Effective mass along ∇z from the ground state's density, in an orthorhombic lattice with space group P2₁2₁2₁

In the infinite continuum, H = −∇² + (∇²√ρ)/√ρ has ground state √ρ, where

ρ = 1 + 0.3 C₁ − 0.5 C₂ − 0.15 C₃ − 0.7 C₄
C₁ = sin x cos y
C₂ = cos x sin z
C₃ = sin y cos z
C₄ = sin x sin y sin z

The coordinates are the phases of the reciprocal basis vectors, in which ∇² = ∂x² + 1.5∂y² + 2∂z². For small k along ∇z the lowest band is φ|k|². Bound φ = m/m*, which is also a mean-field condensate's superfluid fraction at this density.

Bounds are rounded outwards (lower ones down, upper ones up). Percentages come from the printed numbers.

For periodic u, the state √ρ exp(iκ(z + u)) has energy κ²J, where J = ⟨ρ|∇(z + u)|²⟩ is a mean over the cell. The best u is exact to order κ², so φ = min J/2. Subdividing the cell proves 0.07 ≤ ρ ≤ 1.93, so φ ≥ 0.07. By Cauchy–Schwarz, any conserved current also gives a lower bound. A uniform one gives φ ≥ 1/⟨1/ρ⟩ ≥ 0.78, and straight streamlines (Leggett) the mean of each line's harmonic mean, φ ≥ 0.84. At fixed z, ρ averages to 1, so no u(z) improves on φ ≤ 1.

Any u has a residual r = ∇·ρ∇(z + u), and correcting it would lower J by exactly ⟨r (−∇·ρ∇)⁻¹ r⟩. Replacing ρ there by its extremes puts the minimum between J − R/0.07 and J − R/1.93, where R = ⟨r (−∇²)⁻¹ r⟩. These 18 waves are needed, with −∇²f = tf:

wave | t | mean square
f₁ = cos x cos z | 3 | 1/4
f₂ = sin y sin z | 3.5 | 1/4
f₃ = sin x sin y cos z | 4.5 | 1/8
f₄ = sin x | 1 | 1/2
f₅ = cos x sin y | 2.5 | 1/4
f₆ = sin x cos 2y | 7 | 1/4
f₇ = sin 2x cos y cos z | 7.5 | 1/8
f₈ = sin 2y cos z | 8 | 1/4
f₉ = sin 2z | 8 | 1/2
f₁₀ = sin x sin 2y sin z | 9 | 1/8
f₁₁ = sin x cos 2z | 9 | 1/4
f₁₂ = cos x sin y cos 2z | 10.5 | 1/8
f₁₃ = cos 2x sin 2y cos z | 12 | 1/8
f₁₄ = cos 2x sin 2z | 12 | 1/4
f₁₅ = sin 2x sin y sin 2z | 13.5 | 1/8
f₁₆ = cos 2y sin 2z | 14 | 1/4
f₁₇ = sin x cos 2y cos 2z | 15 | 1/8
f₁₈ = cos 2x cos 2y sin 2z | 18 | 1/8

∇z·∇C₁ = 0, ∇z·∇C₂ = 2 f₁, ∇z·∇C₃ = −2 f₂ and ∇z·∇C₄ = 2 f₃. So u = 0 has r = −f₁ + 0.3 f₂ − 1.4 f₃ and R = 1²×(1/4)/3 + 0.3²×(1/4)/3.5 + 1.4²×(1/8)/4.5 ≈ 0.14421, giving −0.031 ≤ φ ≤ 0.963, which gains nothing from below. Next vary u in f₁, f₂ and f₃.

−∇·(C₁∇f₁) = 2 f₇
−∇·(C₂∇f₁) = f₉ + (3/2) f₁₄
−∇·(C₃∇f₁) = (1/2) f₅ + (5/2) f₁₂
−∇·(C₄∇f₁) = (3/2) f₁₅
−∇·(C₁∇f₂) = (5/2) f₁₀
−∇·(C₂∇f₂) = (3/4) f₅ − (11/4) f₁₂
−∇·(C₃∇f₂) = f₉ − (7/4) f₁₆
−∇·(C₄∇f₂) = −(3/4) f₆ − f₁₁ + (7/4) f₁₇
−∇·(C₁∇f₃) = (5/4) f₈ − (7/4) f₁₃
−∇·(C₂∇f₃) = (15/8) f₁₅
−∇·(C₃∇f₃) = (1/4) f₄ − f₆ + (5/4) f₁₁ − 2 f₁₇
−∇·(C₄∇f₃) = (1/2) f₉ − (3/4) f₁₄ − (7/8) f₁₆ + (9/8) f₁₈

With coefficients c₁, c₂ and c₃, J = 2 + 0.5 c₁ − 0.15 c₂ + 0.35 c₃ + 0.75 c₁² + 0.875 c₂² + 0.5625 c₃². Near its minimum, u = −0.33 f₁ + 0.09 f₂ − 0.31 f₃ has J ≈ 1.8558 and
r = −0.01 f₁ − 0.015 f₂ − 0.005 f₃ − 0.011625 f₄ + 0.009 f₅ − 0.00075 f₆ + 0.198 f₇ + 0.11625 f₈ − 0.26 f₉ − 0.0675 f₁₀ − 0.121125 f₁₁ − 0.2475 f₁₂ − 0.16275 f₁₃ − 0.08475 f₁₄ − 0.637125 f₁₅ + 0.16625 f₁₆ + 0.20325 f₁₇ − 0.244125 f₁₈.
Then R ≈ 0.01204 (its largest parts being 35% from f₉, 31% from f₁₅ and 6.1% from f₁₂), so 0.841 ≤ φ ≤ 0.925. The best u has the symmetry of ∇z·∇ρ, and all such waves up to a cutoff give:

symmetrized waves in u | J/2 ≤ | φ ≥ | φ ≤ | width/(1 − φ) | time
7 with t ≤ 4.5 | 0.928 | 0.841 | 0.925 | 105% | 1 ms
18 with t ≤ 9 | 0.925 | 0.872 | 0.923 | 63% | 0.9 ms
40 with t ≤ 16.5 | 0.922 | 0.906 | 0.921 | 19% | 1 ms
88 with t ≤ 27 | 0.9202 | 0.9160 | 0.9200 | 5.0% | 7 ms
195 with t ≤ 46.5 | 0.91974 | 0.91887 | 0.91971 | 1.0% | 9 ms
431 with t ≤ 79.5 | 0.91964 | 0.91950 | 0.91963 | 0.16% | 29 ms

So 1.08739 ≤ m*/m ≤ 1.08755. The table's percentages take 1 − φ as 0.08037. Second order in ρ − 1 gives 1 − 0.14421/2, which is provably too high, by about 10% of 1 − φ. Along ∇x, φ lies in [0.9522, 0.9523], so that direction is lighter. Along ∇y, φ lies in [0.9596, 0.9597], so that direction is lighter.

Changing the modulation gives:

ρ | second order | certified φ
1 + 0.15 C₁ − 0.25 C₂ − 0.075 C₃ − 0.35 C₄ | 0.9820 | [0.9815, 0.9816]
1 − 0.5 C₂ − 0.15 C₃ − 0.7 C₄ | 0.9279 | [0.9208, 0.9209]
1 + 0.3 C₁ − 0.15 C₃ − 0.7 C₄ | 0.9696 | [0.9673, 0.9674]
1 + 0.3 C₁ − 0.5 C₂ − 0.7 C₄ | 0.9311 | [0.9235, 0.9236]
1 + 0.3 C₁ − 0.5 C₂ − 0.15 C₃ | 0.9551 | [0.9527, 0.9528]